Beyond T2 with three-electron density matrices: pentazole (N₅H), (8e, 7o)

The model geometry is planar C2v, with these bond lengths in Å: N1–N2, N1–N5 1.32; N2–N3, N4–N5 1.27; N3–N4 1.32; N1–H 1.01. Angle: N5–N1–N2 110°. H is the Coulomb Hamiltonian of 8 electrons in the 7 natural orbitals of a ¹A₁ CASSCF/cc-pVDZ solution, with 14 inner orbitals (8 a₁, 6 b₂) kept full. This finite model is defined by its integrals in double precision, and its lower bounds say nothing about the continuum.

Orbitals (C2v labels; main atomic weights):
1 (b₁): π(N1–N2, N1–N5); N1 2p 67%, N2/N5 2p 31%
2 (a₁): σ(N3–N4); N3/N4 2p 88%
3 (b₁): π(N3–N4); N3/N4 2p 84%, N1 2p 8%
4 (a₂): π(N2–N3, N4–N5); N2/N5 2p 73%, N3/N4 2p 26%
5 (b₁): π*(N–N); N2/N5 2p 61%, N1 2p 24%
6 (a₂): π*(N–N); N3/N4 2p 73%, N2/N5 2p 26%
7 (b₂): σ*(N3–N4); N3/N4 2p 69%, N3/N4 2s 26%

The determinant Φ with occupations |2222000⟩ lies at −272.7383 hartree. E is H's lowest singlet eigenvalue, in millihartree (mEh) from there, and −E will be called the correlation energy. How much of the gap that the two-electron conditions leave do the four three-electron conditions close, and which of them matter?

Energy bounds are rounded outwards (lower ones down, upper ones up). The gaps and percentages that follow come from the printed numbers, except the last sentence's shares, which are rounded to add up to 100%.

⟨H⟩ is linear in the one- and two-electron density matrices (the moments), so its minimum under conditions that every state obeys is a lower bound, here certified in interval arithmetic. The minimizing moments are called the optimum. With annihilators a, occupations n = a†a and their total N, ⟨B†B⟩ ≥ 0 for any linear combination B of monomials aa (D), a†a† (Q) or a†a (G). For aaa (T1) or a†aa (T2), the three-electron terms cancel in ⟨B†B + BB†⟩ ≥ 0. The moments are spin-invariant, and obey the sum rules ⟨X(N − 8)⟩ = ⟨XS_z⟩ = 0 for X = 1 or a†a.

Full CI (139 ¹A₁ functions) gives a state Ψ with the leading weights |2222000⟩ 0.910, |2220200⟩ 0.022, |2211110⟩ 0.020, |2202020⟩ 0.011, |2112011⟩ 0.0098, |2022002⟩ 0.0064. Ψ proves E ≤ −107.7566 and is numerically exact, so a lower bound's gap to that is its own slack. With two-electron moments alone:
conditions | E ≥ | gap | gap over −E | seconds
DQG | −119.97 | 12.2134 | 11% | 0.09
DQG+T1 | −111.21 | 3.4534 | 3.2% | 0.2
DQG+T1+T2 | −108.344 | 0.5874 | 0.55% | 0.8

T1 and T2 each ask only that a sum of two squares be positive. With three-electron moments as further unknowns, each square can be held positive alone: ⟨B†B⟩ ≥ 0 for B of type aaa (D3) and a†a†a† (Q3), which add up to T1, and a†aa (E3) and a†a†a (F3), which add up to T2. The sum rules, now also with X = a†a†aa, tie the 56 electron triples to the 28 pairs. The unknowns grow from 203 to 2,011, and the new conditions are matrices of these sizes, by spatial symmetry.
operators | a₁ | a₂ | b₁ | b₂
D3, Q3, spin 1/2 | 26 | 30 | 30 | 26
D3, Q3, spin 3/2 | 10 | 9 | 6 | 10
E3, F3, spin 1/2 | 79 | 92 | 93 | 79
E3, F3, spin 3/2 | 36 | 39 | 36 | 36

Each line below adds some of them to DQG+T1+T2. An eigenvalue is the least value of a condition's mean square over B with coefficients of norm 1, and the last column has those below −10⁻⁵ of the conditions left out, at the optimum found. That optimum is uncertified. Its three-electron moments do not enter ⟨H⟩ and need not be unique, so one violated inequality can sometimes be mended at no cost, even where the whole condition cannot.
added | E ≥ | gap over −E | share of the DQG+T1+T2 gap closed | seconds | eigenvalues
D3 and Q3 | −108.341 | 0.54% | 0.5% | 6.9 | E3 −0.0032, F3 −0.0034
E3 | −108.024 | 0.25% | 54% | 8.1 | D3 −0.00001, Q3 −0.00071, F3 −0.0010
F3 | −107.8411 | 0.078% | 86% | 8.6 | D3 −0.00027, Q3 −0.00002, E3 −0.00052
E3 and F3 | −107.7859 | 0.027% | 95% | 10 | D3 −0.00001
all four | −107.7838 | 0.025% | 95% | 11 | –

With D3 and Q3, the optimum violates F3, for example on orbitals 2 [σ(N3–N4)], 3 [π(N3–N4)] and 5, 6 [π*(N–N)]. Take B₁ = a†₂↑a†₃↑a₆↓ and B₂ = a†₂↑a†₆↑a₅↓.
rounded mean of | Ψ | optimum
B₁†B₁ = (1−n₂↑)(1−n₃↑)n₆↓ = n₆↓ − n₂↑n₆↓ − n₃↑n₆↓ + n₂↑n₃↑n₆↓ | 0.0004 | 0.0002
B₂†B₂ = (1−n₂↑)n₅↓(1−n₆↑) | 0.0004 | 0.0002
B₁†B₂ = −(1−n₂↑)a†₆↑a†₆↓a₅↓a₃↑ | 0.0001 | 0.0007
In the last column the cross term's size exceeds the Cauchy–Schwarz limit √(0.0002×0.0002) = 0.0002. For B = B₁ − B₂, ⟨B†B⟩ = 0.0002 + 0.0002 − 2×0.0007 = −0.0010, against 0.0006 in Ψ. T2 lets this pass, because the optimum's ⟨BB†⟩ is about 0.97, which makes up for it. Imposing this 2×2 block alone gains next to nothing.

With E3, the optimum violates F3, for example on orbitals 1 [π(N1–N2, N1–N5)], 3 [π(N3–N4)] and 4 [π(N2–N3, N4–N5)]. For B = a†₁↑a†₃↑a₄↓, B†B = (1−n₁↑)(1−n₃↑)n₄↓ = n₄↓ − n₁↑n₄↓ − n₃↑n₄↓ + n₁↑n₃↑n₄↓ has the mean 0.00010 in Ψ, but −0.00011 in that optimum. T2 lets this pass, because the optimum's ⟨BB†⟩ is about 0.030, which makes up for it. Imposing this inequality alone gains next to nothing.

The optima can be compared with Ψ. In this selection, n with no arrow counts both spins, and S is an orbital's spin.
rounded mean of | Ψ | all four | DQG+T1+T2 | DQG
n₁ | 1.983 | 1.983 | 1.982 | 1.977
n₂ | 1.975 | 1.975 | 1.974 | 1.970
n₃ | 1.940 | 1.940 | 1.940 | 1.933
n₄ | 1.918 | 1.918 | 1.917 | 1.906
n₅ | 0.088 | 0.088 | 0.090 | 0.101
n₆ | 0.071 | 0.071 | 0.072 | 0.083
n₇ | 0.025 | 0.026 | 0.026 | 0.030
a†₅↑a†₅↓a₄↓a₄↑ | −0.146 | −0.146 | −0.146 | −0.152
a†₆↑a†₆↓a₃↓a₃↑ | −0.106 | −0.106 | −0.105 | −0.098
a†₇↑a†₇↓a₂↓a₂↑ | −0.083 | −0.084 | −0.084 | −0.086
S₃·S₅ | −0.012 | −0.012 | −0.012 | −0.016
S₅·S₆ | −0.011 | −0.011 | −0.011 | −0.006

So −107.7838 ≤ E ≤ −107.7566. The three-electron conditions divide the gap by about 0.5874/0.0272 = 22, for 14 times the run time. What is left is the sum of the certificate's squares in Ψ. In the one found, before rounding, F3 holds 55%, E3 holds 40%, Q3 holds 4% and the others 1%.